Ground-state phase diagram of the hard-core lattice gas on the centred square lattice

The infinite centred square lattice consists of the integer points (x, y), of type A where x + y is even and B where it is odd, with metric R² = x² + y². Each site has an occupation n = 0 or 1, and H = Σ V nᵢnⱼ − Σ μ nᵢ, counting each pair once, with couplings labelled by symmetry class. No two particles may form a pair of class 1 or 2.

class | R² | example | pairs per site
1 | 1 | (0,0) to (1,0), A–B | 2
2 | 2 | (0,0) to (1,1), A–A | 1
2′ | 2 | (1,0) to (0,1), B–B | 1
3′ | 4 | (−1,0) to (1,0), B–B | 1

Bound the ground-state energy per site, E₀, for all real V₂′, V₃′, μ_A and μ_B.

With spatial averages θ = ⟨n⟩ and P = ⟨nᵢnⱼ⟩, the energy per site is E = −(1/2)μ_A θ_A − (1/2)μ_B θ_B + V₂′P₂′ + V₃′P₃′. An inequality that holds in every state of a small cluster can be averaged over all the cluster's symmetry images. That makes it a linear constraint on these moments in any configuration, periodic or not. Below, a, b, c, … are the values on a cluster's sites, in order, and brackets give the classes of their pairs.

On the pair a (−1,0), b (1,0) [types BB; in class 3′], L₁ = ⟨a(1−b)⟩ = θ_B − P₃′ ≥ 0.
On the right triangle a (−1,0), b (1,0), c (0,1) [types BBB; ac, bc in class 2′; ab in 3′], the integer N = a+b−c has ⟨N⟩ = θ_B and ⟨N²⟩ = 3θ_B − 4P₂′ + 2P₃′, so N(N−1) ≥ 0 gives L₂ = θ_B − 2P₂′ + P₃′ ≥ 0.
On (−1,0), (0,0), (1,0) [types BAB; ab, bc excluded; ac in 3′], (a+b+c−1)(a+b+c−2) ≥ 0 gives L₃ = 1 − θ_A − 2θ_B + P₃′ ≥ 0.
On the square a (0,0), b (1,0), c (0,1), d (1,1) [types ABBA; ab, ac, ad, bd, cd excluded; bc in 2′], N = a+b+c+d has ⟨N⟩ = 2θ_A + 2θ_B and ⟨N²⟩ = 2θ_A + 2θ_B + 2P₂′, so (N−1)(N−2) ≥ 0 gives L₄ = 1 − 2θ_A − 2θ_B + P₂′ ≥ 0.
On the centred square a (0,−1), b (−1,0), c (0,0), d (1,0), e (0,1) [types BBABB; ac, bc, cd, ce excluded; ab, ad, be, de in 2′; ae, bd in 3′], N = a+b+c+d+e has ⟨N⟩ = θ_A + 4θ_B and ⟨N²⟩ = θ_A + 4θ_B + 8P₂′ + 4P₃′, so (N−1)(N−2) ≥ 0 gives L₅ = 1 − θ_A − 4θ_B + 4P₂′ + 2P₃′ ≥ 0.
On the sites of L₅, N = a+b+2c+d+e has ⟨N⟩ = 2θ_A + 4θ_B and ⟨N²⟩ = 4θ_A + 4θ_B + 8P₂′ + 4P₃′, so (N−2)(N−3) ≥ 0 gives L₆ = 3 − 3θ_A − 8θ_B + 4P₂′ + 2P₃′ ≥ 0.
On a (0,−1), b (1,−1), c (0,0), d (1,0), e (2,0), f (0,1), g (1,1) [types BAABABA], add these lines, whose means follow the arrows:
  e − (b + c + g) → −2θ_A
  d − (a + f) → −θ_B
  −(ad + df) → −2P₂′
  2af → 2P₃′
  bg − ce → 0, in a further class 3, with R² = 4
  ag + bf − (ae + ef) → 0, in a further class 4, with R² = 5
Over 19 allowed states the least sum is −1, so L₇ = 1 − 2θ_A − θ_B − 2P₂′ + 2P₃′ ≥ 0.
On the sites of L₇, add:
  e − (b + c + g) → −2θ_A
  −(a + d + f) → −3θ_B
  ad + df → 2P₂′
  2af → 2P₃′
  bg − ce → 0, in class 3
  ag + bf − (ae + ef) → 0, in class 4
Over 19 allowed states the least sum is −1, so L₈ = 1 − 2θ_A − 3θ_B + 2P₂′ + 2P₃′ ≥ 0.
On a (0,0), b (1,0), c (2,0), d (−1,1), e (0,1), f (1,1), g (2,1), k (3,1), l (0,2), m (1,2), o (2,2) [types ABAABABAABA], add:
  3(d + k) − 3(a + c + l + o) − 6f → −12θ_A
  −2(b + m) − 5(e + g) → −14θ_B
  be + bg + em + gm → 4P₂′
  4(bm + eg) → 8P₃′
  2(ac + lo) + al + co − 3(df + fk) → 0, in class 3
  2(ag + ce + eo + gl) + am + bl + bo + cm − 3(bd + bk + dm + km) → 0, in class 4
Over 81 allowed states the least sum is −6, so L₉ = 3 − 6θ_A − 7θ_B + 2P₂′ + 4P₃′ ≥ 0.
On a (0,−2), b (1,−2), c (2,−2), d (−1,−1), e (0,−1), f (1,−1), g (2,−1), k (3,−1), l (−1,0), m (0,0), o (1,0), p (2,0), r (3,0), s (−1,1), t (0,1), u (1,1), v (2,1), w (3,1), β (0,2), γ (1,2), ζ (2,2) [types ABAABABABABABABABAABA], add:
  −6(f + m + p + u) → −24θ_A
  −2(b + l + r + γ) − 4(e + g + t + v) − 8o → −32θ_B
  2(eo + go + ot + ov) + be + bg + el + gr + lt + rv + tγ + vγ → 16P₂′
  2(bo + eg + et + gv + lo + or + oγ + tv) → 16P₃′
  bm + bp + fl + fr + lu + mγ + pγ + ru − (al + bd + bk + cr + lβ + rζ + sγ + wγ) → 0, in class 4
Over 3,674 allowed states the least sum is −12, so L₁₀ = 3 − 6θ_A − 8θ_B + 4P₂′ + 4P₃′ ≥ 0.
On a cluster of 21 sites, optimized weights (not listed), checked on all 3,674 allowed states, give L₁₁ = 5 − 9θ_A − 14θ_B + 8P₂′ + 6P₃′ ≥ 0.

These, with the obvious θ_A ≥ 0, P₂′ ≥ 0 and P₃′ ≥ 0, enclose a polytope with 12 vertices. As E is linear, its least value at a vertex bounds E₀ from below.

vertex | k with Lₖ = 0 | θ_A | θ_B | P₂′ | P₃′ | E
I | 1, 2, 3, 4, 7 | 0 | 1 | 1 | 1 | (2V₂′ + 2V₃′ − μ_B)/2
II | 1, 2 | 0 | 0 | 0 | 0 | 0
III | 1, 2, 4, 7, 8, 9, 10 | 1/2 | 0 | 0 | 0 | −μ_A/4
IV | 2, 3, 5, 6, 7, 8, 9, 10, 11 | 0 | 1/2 | 1/4 | 0 | (V₂′ − μ_B)/4
V | 1, 4, 5, 6 | 0 | 1/2 | 0 | 1/2 | (2V₃′ − μ_B)/4
VI | 4, 5, 8, 10, 11 | 1/4 | 1/4 | 0 | 1/8 | (V₃′ − μ_A − μ_B)/8
VII | 3, 4, 6 | 0 | 3/4 | 1/2 | 1/2 | (4V₂′ + 4V₃′ − 3μ_B)/8
VIII | 5 | 0 | 1/4 | 0 | 0 | −μ_B/8
IX | 5, 8 | 1/5 | 1/5 | 0 | 0 | (−μ_A − μ_B)/10
X | 4, 6, 9, 10, 11 | 1/8 | 1/2 | 1/4 | 3/16 | (4V₂′ + 3V₃′ − μ_A − 4μ_B)/16
XI | 3, 4, 6, 7, 9 | 1/9 | 5/9 | 1/3 | 2/9 | (6V₂′ + 4V₃′ − μ_A − 5μ_B)/18
XII | 4, 5, 6, 11 | 1/9 | 4/9 | 1/9 | 2/9 | (2V₂′ + 4V₃′ − μ_A − 4μ_B)/18

Periodic structures realize these:
I: vacancies on type A and particles on type B.
II: the empty lattice.
III: particles only at (0,0), with periods (2,0), (0,2) (4-site √2×√2 cell).
IV: particles only where x − y ≡ 1 mod 4 (4-site cell).
V: particles only at (1,0), with periods (2,0), (0,2) (4-site √2×√2 cell).
VI: particles only where 2x + y ≡ 0 mod 4 (8-site cell).
VII: particles only at (1,0), (1,2), (0,3), with periods (2,2), (2,−2) (8-site 2×2 cell).
VIII: particles only at (1,0), with periods (2,2), (2,−2) (8-site 2×2 cell).
IX: particles only where 2x + y ≡ 0 mod 5 (10-site √5×√5 cell).
X: particles only at (0,0), (2,1), (1,2), (3,2), (0,3), with periods (4,0), (2,4) (16-site cell).
XI: particles only at (0,0), (2,1), (−1,2), (1,2), (0,3), (1,4), with periods (3,3), (3,−3) (18-site 3×3 cell).
XII: particles only at (0,0), (2,1), (−1,2), (1,2), (1,4), with periods (3,3), (3,−3) (18-site 3×3 cell).

As all 12 are realized, the bound is always exact. A realized vertex is a ground state wherever no adjacent vertex (in brackets) is lower, for example:
X: 4μ_B ≥ 4V₂′ + 3V₃′ + 3μ_A (III), μ_A ≥ 3V₃′ (IV), 2μ_B ≥ 4V₂′ + V₃′ + μ_A (VI), 12V₂′ + 5V₃′ + μ_A ≥ 4μ_B (XI), 5V₃′ + μ_A + 4μ_B ≥ 20V₂′ (XII).
XI: 12V₂′ + 14V₃′ + μ_A ≥ 4μ_B (I), 10μ_B ≥ 12V₂′ + 8V₃′ + 7μ_A (III), 2μ_A + μ_B ≥ 3V₂′ + 8V₃′ (IV), 12V₂′ + 20V₃′ + 4μ_A ≥ 7μ_B (VII), 4μ_B ≥ 12V₂′ + 5V₃′ + μ_A (X).
XII: 5V₂′ + 2μ_A ≥ 8V₃′ + μ_B (IV), 10V₃′ + 2μ_A ≥ 4V₂′ + μ_B (V), 7μ_B ≥ 8V₂′ + 7V₃′ + 5μ_A (VI), 20V₂′ ≥ 5V₃′ + μ_A + 4μ_B (X).

The last table starts from the box in which each moment has its own range, and admits the Lₖ by cluster size. It counts the region's vertices and those that a structure realizes. The searches whose results were kept took 3 s.

inequalities | vertices | realized | relative volume
none | 16 | 2 | 138
up to 2 sites | 12 | 2 | 69.2
up to 3 sites | 6 | 3 | 3.61
up to 4 sites | 7 | 5 | 1.15
up to 5 sites | 9 | 7 | 1.03
up to 7 sites | 12 | 10 | 1.005
up to 11 sites | 11 | 10 | 1.002
up to 21 sites | 12 | 12 | 1.000